Combining N-representability conditions on a budget: the valence electrons of SeH⁻ at 2.60 Å

SeH⁻, with its nuclei 2.60 Å apart along z. We keep 8 electrons in 8 localized RHF/def2-TZVP orbitals, and freeze the other 28. Filled in the mean field: 1 = s(Se), 2 = σ(Se–H), 3 = px(Se), 4 = py(Se). Empty: 5 = σ*(Se–H), 6 = outer dxz(Se), 7 = outer dyz(Se), 8 = outer dxy(Se). Outer orbitals lie beyond the valence shells.

H = Σ h_pq E_pq + ½ Σ (pq|rs)(E_pq E_rs − δ_qr E_ps), where E_pq = a_p†a_q + b_p†b_q, and a and b annihilate up and down electrons. Our bounds are for this finite model, defined by these rounded integrals, with h_pq = h_qp, (pq|rs) = (qp|rs) = (rs|pq) and all others zero. Repulsion integrals under 8 were replaced by their mean field. All energies are in millihartree.
h11 = −3038, h22 = −1972, h33 = −2433, h44 = −2433, h55 = −2218, h66 = −1902, h77 = −1902, h88 = −1892, h12 = −78, h15 = −66, h25 = −370, h36 = 16, h47 = 16
(11|11) = 480, (11|22) = 254, (11|33) = 416, (11|44) = 416, (11|55) = 358, (11|66) = 418, (11|77) = 418, (11|88) = 419, (22|22) = 398, (22|33) = 237, (22|44) = 237, (22|55) = 348, (22|66) = 260, (22|77) = 260, (22|88) = 236, (33|33) = 402, (33|44) = 357, (33|55) = 314, (33|66) = 387, (33|77) = 353, (33|88) = 387, (44|44) = 402, (44|55) = 314, (44|66) = 353, (44|77) = 387, (44|88) = 387, (55|55) = 378, (55|66) = 339, (55|77) = 339, (55|88) = 312, (66|66) = 407, (66|77) = 370, (66|88) = 371, (77|77) = 407, (77|88) = 371, (88|88) = 409
(12|12) = 22, (13|13) = 90, (14|14) = 90, (15|15) = 65, (16|16) = 40, (17|17) = 40, (18|18) = 40, (25|25) = 122, (26|26) = 22, (27|27) = 22, (34|34) = 22, (35|35) = 17, (36|36) = 66, (37|37) = 9, (38|38) = 65, (45|45) = 17, (46|46) = 9, (47|47) = 66, (48|48) = 65, (56|56) = 45, (57|57) = 45, (67|67) = 19, (68|68) = 19, (78|78) = 19
(11|15) = −9, (11|25) = 100, (11|36) = −27, (11|47) = −27, (22|12) = 21, (22|15) = 37, (22|25) = −83, (22|36) = 31, (22|47) = 31, (33|25) = 78, (33|36) = −14, (33|47) = −12, (44|25) = 78, (44|36) = −12, (44|47) = −14, (55|12) = 10, (55|15) = 18, (66|25) = 82, (66|36) = −14, (66|47) = −13, (77|25) = 82, (77|36) = −13, (77|47) = −14, (88|25) = 77, (88|36) = −11, (88|47) = −11
(12|15) = 37, (12|36) = 33, (12|47) = 33, (13|16) = −14, (13|26) = 35, (13|48) = 66, (13|56) = 55, (14|17) = −14, (14|27) = 35, (14|38) = 66, (14|57) = 55, (15|36) = 55, (15|47) = 55, (16|23) = 15, (16|35) = 24, (16|48) = −8, (16|78) = 22, (17|24) = 15, (17|38) = −8, (17|45) = 24, (17|68) = 22, (18|34) = 30, (18|67) = 22, (23|35) = 10, (23|78) = 9, (24|45) = 10, (24|68) = 9, (25|36) = −11, (25|47) = −11, (26|48) = 25, (26|56) = 29, (27|38) = 25, (27|57) = 29, (34|67) = 17, (35|78) = 14, (36|47) = 47, (37|46) = 9, (37|58) = 8, (38|57) = 38, (45|68) = 14, (46|58) = 8, (48|56) = 38

What is the best lower bound on the energy E of the lowest singlet that we can find, if the conditions that we add to P, Q and G may cost 6000 in all? The variational 2-RDM (two-electron reduced density matrix) lower bound, or bootstrap, is a semidefinite program. Its unknowns are the one- and two-body moments (expectation values), and it minimizes ⟨H⟩ under conditions that the true state meets. The moments that it finds, the minimizer, need not be those of any state. They can be taken real, and averaged over spin rotations and the changes of orbitals' signs that leave H unchanged. We start with the sum rules ⟨N⟩ = 8, ⟨E_pq N⟩ = 8⟨E_pq⟩ and ⟨S²⟩ = 0, and with ⟨O†O⟩ ≥ 0 for every O that removes two electrons (the P condition), adds two (Q) or moves one (G).

For orbital 1, say, α1 = a1†a1, β1 = b1†b1, α1′ = 1 − α1, n1 = E11, m1 = 2 − n1, S1 is its spin, and s1 and d1 project on single and double occupation. A configuration lists the number of electrons in each orbital. The upper bound comes from a truncated configuration-interaction (CI) trial state, here multireference CISD (up to two electrons moved from 22220000 or 20222000), at −10932.076. Its main configurations, with their weights rounded down, are 22220000 86.1%, 20222000 9.6%, 21221000 0.93%, 12121100 0.42%, 12211010 0.42%, 22110110 0.25%. We build several such states with the help of full CI, which is affordable here, and pick one with a small error. Full CI also guides the search, by showing how much is left to gain. Numbers are computed in floating point unless they are called proved. Proved bounds are rounded outwards. Unproved energies and gains can be off by 1 in their last digit, as we round them so that they add up. Working uses the printed numbers, an expectation value given without working uses the unrounded moments, and a 0 may be a small number rounded.

P, Q and G give −10956.219, which leaves a gap of 24.143. We show a few of the moments, rounded, in units of 10⁻³. We mostly pick ones that differ a lot from the trial state's, or that a test below depends on.
moment | meaning | trial state | minimizer
d8 | outer dxy(Se) doubly occupied | 4 | 11
m3 | holes in px(Se) | 21 | 53
n5 | electrons in σ*(Se–H) | 230 | 300
m2n5 | holes in σ(Se–H) times electrons in σ*(Se–H) | 411 | 470
m3n8 | holes in px(Se) times electrons in outer dxy(Se) | 10 | 43
n7n8 | electrons in outer dyz(Se) times electrons in outer dxy(Se) | 2 | 31
E51E63 | electrons from s(Se) to σ*(Se–H) and from px(Se) to outer dxz(Se) | −102 | −149
Against the trial state, the minimizer changes the terms of H that move no electrons by +30.46. Among the others, it saves most on moving two electrons from s(Se) and px(Se) to σ*(Se–H) and outer dxz(Se) (−7.24), then two electrons from s(Se) and py(Se) to σ*(Se–H) and outer dyz(Se) (−7.24), then two electrons from σ(Se–H) and px(Se) to outer dyz(Se) and outer dxy(Se) (−4.21).
With K = n5 + n6 + n7 + n8 electrons excited, ⟨K(K − 1)⟩/⟨K⟩ would be 1 for double excitations alone. It is 1.02 in the trial state and 1.59 in the minimizer, whose excitations come in larger bunches.

Erdahl's T1 condition is ⟨O†O + OO†⟩ ≥ 0 for any sum O of products of three annihilators. The three-body terms cancel. T2 is like T1, but for products of a creator followed by two annihilators. The negative eigenvalues of the whole T1 matrix, over spin orbitals, add up to −726 in those units, with most weight on products of the orbitals 348 (7%), 256 (7%), 257 (7%) and 156 (4%). Those of T2 add up to −2740, led by 1†25 (2%), 3†17 (2%), 4†16 (2%) and 6†48 (2%).

To find the numbered tests, we scan thousands of simple inequalities at the minimizer, and pick a few that it breaks, favouring short ones with a large estimated gain.

(1) X = α3′ + α7 − α8 takes integer values, so X(X − 1) ≥ 0.
⟨½X(X − 1)⟩ = ⟨α8 + α3′α7 − α3′α8 − α7α8⟩ = 12 + 3 − 12 − 8 = −5, which is impossible. The trial state gives 3.6.

(2) The spin of s(Se) can couple to outer dxy(Se) only while that holds one electron, and S1·S8 is −¾ in a singlet and ¼ in a triplet. So S1·S8 ≤ ¼ s8.
⟨¼ s8 − S1·S8⟩ = ¼(2) − 3 = −2.5, which is impossible. The trial state gives 0.8.

(3) X = α5 + α7 − α2′ takes integer values, so X(X − 1) ≥ 0.
⟨½X(X − 1)⟩ = ⟨α2′ − α2′α5 − α2′α7 + α5α7⟩ = 120 − 120 − 7 + 1 = −6, which is impossible. The trial state gives 1.1.

(4) W = S3·S8 − 3 S1·S8 vanishes unless outer dxy(Se) has an unpaired electron. If only orbital 3 has one too, W ≥ −¾, and if only 1 has, W ≥ −¾. If both have, W is −½ in the quartet and ½ ± ½√13 in the doublets. So, rounding down, W ≥ −(11/8) s8.
⟨(11/8) s8 + S3·S8 − 3 S1·S8⟩ = (11/8)(2) + (−4) − 3(3) = −10.25, which is impossible. The trial state gives 3.2.

Braces limit O to some orbitals. We can ask that a few orbitals have a positive reduced density matrix, with only the electron numbers and spins that the other orbitals can complete. Its higher moments are new unknowns, shared with any other condition on those orbitals.
A condition's cost is its number of Lagrange multipliers: one for an equation or inequality, and r(r + 1)/2 for each spin block with r rows, which makes 6304 for P, Q and G. Its least eigenvalue is that of its matrix at the current minimizer, in the moments' units, with a row for each distinct product of operators. Its gain is the rise in the bound when we add it and solve again. A density matrix has a row for each allowed state. Higher moments are chosen to make the least eigenvalue as large as possible, even where kept conditions share them.
These are the candidates, each tried on its own. Some come from the tests. The others are of types drawn at random, with any orbitals picked from many choices for a large estimated gain, at this minimizer or at the one with another candidate added.
condition | cost | least eigenvalue | gain
(a) density matrix of {2,5,7} | 105 | −0.35 | 0.627
(b) density matrix of {1,3,8} | 105 | −0.32 | 1.134
(c) density matrices of {1,2,5}, {3,6,7}, {3,7,8} and {4,6,7} | 420 | −0.69 | 3.130
(d) density matrix of {4,6,7,8} | 945 | −0.18 | 2.263
(e) density matrices of {1,4,6,8} and {2,4,6,8} | 1890 | −0.19 | 3.666
(f) T2 on {1,4,6,8} | 2380 | −8.5 | 2.202
(g) T2 on {3,4,6,7} | 2380 | −7.3 | 1.746
(h) T2 on {4,6,7,8} | 2380 | −8.5 | 1.948

Do the gains add? We try some pairs.
conditions | cost | sum of their gains | gain together
(a) and (f) | 2485 | 2.829 | 3.088
(b) and (c) | 525 | 4.264 | 3.638
(b) and (e) | 1995 | 4.800 | 3.852
(c) and (g) | 2800 | 4.876 | 4.082
(c) and (h) | 2800 | 5.078 | 4.416
(d) and (e) | 2835 | 5.929 | 4.178
(d) and (f) | 3325 | 4.465 | 2.861
(d) and (g) | 3325 | 4.009 | 3.794
(e) and (g) | 4270 | 5.412 | 4.988
(e) and (h) | 4270 | 5.614 | 4.061
(f) and (g) | 4760 | 3.948 | 3.635
(g) and (h) | 4760 | 3.694 | 3.365
Of these pairs, (d) and (e) overlap most, by 1.751. (a) and (f) help each other most, by 0.259.

These are all the combinations that fit the budget and leave no room for another candidate.
conditions | cost | sum of their gains | gain together
(a), (b), (c), (d), (e) and (f) | 5845 | 13.022 | 6.391
(a), (b), (c), (d), (e) and (g) | 5845 | 12.566 | 7.391
(a), (b), (c), (d), (e) and (h) | 5845 | 12.768 | 6.391
(a), (b), (c), (f) and (g) | 5390 | 8.839 | 6.260
(a), (b), (c), (f) and (h) | 5390 | 9.041 | 5.141
(a), (b), (c), (g) and (h) | 5390 | 8.585 | 6.086
(a), (b), (d), (f) and (g) | 5915 | 7.972 | 5.000
(a), (b), (d), (f) and (h) | 5915 | 8.174 | 3.807
(a), (b), (d), (g) and (h) | 5915 | 7.718 | 4.742
We keep (a), (b), (c), (d), (e) and (g). Adding up the separate gains would have chosen (a), (b), (c), (d), (e) and (f), and lost 1.000.

The gap is now 16.752. What is still wrong with the minimizer? The unit is now 10⁻⁴.
moment | meaning | trial state | minimizer
m3 | holes in px(Se) | 213 | 442
n5 | electrons in σ*(Se–H) | 2303 | 2923
m3n8 | holes in px(Se) times electrons in outer dxy(Se) | 100 | 327
S1·S7 | spin correlation of s(Se) and outer dyz(Se) | 11 | 33
E51E74 | electrons from s(Se) to σ*(Se–H) and from py(Se) to outer dyz(Se) | −1016 | −1381
Against the trial state, the minimizer changes the terms of H that move no electrons by +25.52. Among the others, it saves most on moving two electrons from s(Se) and py(Se) to σ*(Se–H) and outer dyz(Se) (−5.49), then two electrons from s(Se) and px(Se) to σ*(Se–H) and outer dxz(Se) (−4.67), then two electrons from σ(Se–H) and px(Se) to outer dyz(Se) and outer dxy(Se) (−3.76).
⟨K(K − 1)⟩/⟨K⟩ is 1.45, against 1.02 in the trial state.

The negative eigenvalues of T1 add up to −3478, led by 348 (5%), 256 (5%), 257 (4%) and 157 (4%). Those of T2 add up to −13564, led by 3†17 (2%), 3†25 (2%), 1†25 (2%) and 5†38 (2%).

(5) This tests the amplitude for moving two electrons from px(Se) and py(Se) to outer dxz(Se) and outer dyz(Se) with the T1 operators u = a3b4a8, v = b3a4a8 and w = a6b7a8, writing (u,v) for ⟨u†v + vu†⟩.
(u,u) = ⟨α3β4α8 + α3′β4′α8′⟩ = ⟨α8 + α3′β4′ − α3′α8 − β4′α8⟩ = 108 + 49 − 92 − 72 = −7, which is already impossible
(v,v) = ⟨β3α4α8 + β3′α4′α8′⟩ = ⟨α8 + β3′α4′ − β3′α8 − α4′α8⟩ = 108 + 49 − 71 − 90 = −4, which is already impossible
(w,w) = ⟨α6β7α8 + α6′β7′α8′⟩ = ⟨1 − α6 − β7 − α8 + α6β7 + α6α8 + β7α8⟩ = 10000 − 113 − 108 − 108 + 38 + 40 + 42 = 9791
(u,v) = ⟨−a3†b4†b3a4⟩ = 24
(u,w) = ⟨a6†b7†b4a3⟩ = −357
(v,w) = ⟨−a6†b7†b3a4⟩ = 127
For O = 17u − 12v + w, (O,O) = 289(−7) + 144(−4) + 9791 − 408(24) + 34(−357) − 24(127) = −17786, which is impossible. The trial state gives 8690.

(6) The spin of s(Se) can couple to outer dyz(Se) only while that holds one electron. So S1·S7 ≤ ¼ s7.
⟨¼ s7 − S1·S7⟩ = ¼(89) − 33 = −10.75, which is impossible. The trial state gives 14.

T2′ extends T2 by letting each of its two squares add its own single annihilators, on any of the same orbitals, to O.
Leaving out each addition in turn would lose 0.252, 0.076, 1.337, 0.132, 1.011 and 1.000. For comparison, P, Q and G would leave 10.401 with all of T1 at a cost of 15792, or 1.849 with all of T2′ at a cost of 164856.

For the conditions that we kept, the Lagrange multipliers write H as a constant plus terms with nonnegative expectation values (a sum-of-squares certificate, too long to print). Rounding them and the trial state, checking in exact arithmetic and rounding the result outwards proves −10948.828 ≤ E ≤ −10932.075.
Evaluating the certificate in the trial state shows where the remaining gap is, rounded so as to add up: 1.876 in P, 2.440 in Q, 7.968 in G, 0.715 in the density matrix of {2,5,7}, 0.222 in the density matrix of {1,3,8}, 0.959 in the density matrices of {1,2,5}, {3,6,7}, {3,7,8} and {4,6,7}, 0.278 in the density matrix of {4,6,7,8}, 1.370 in the density matrices of {1,4,6,8} and {2,4,6,8} and 0.924 in T2 on {3,4,6,7}. Full CI gives −10933.475, so 1.399 of the gap is the trial state's own error.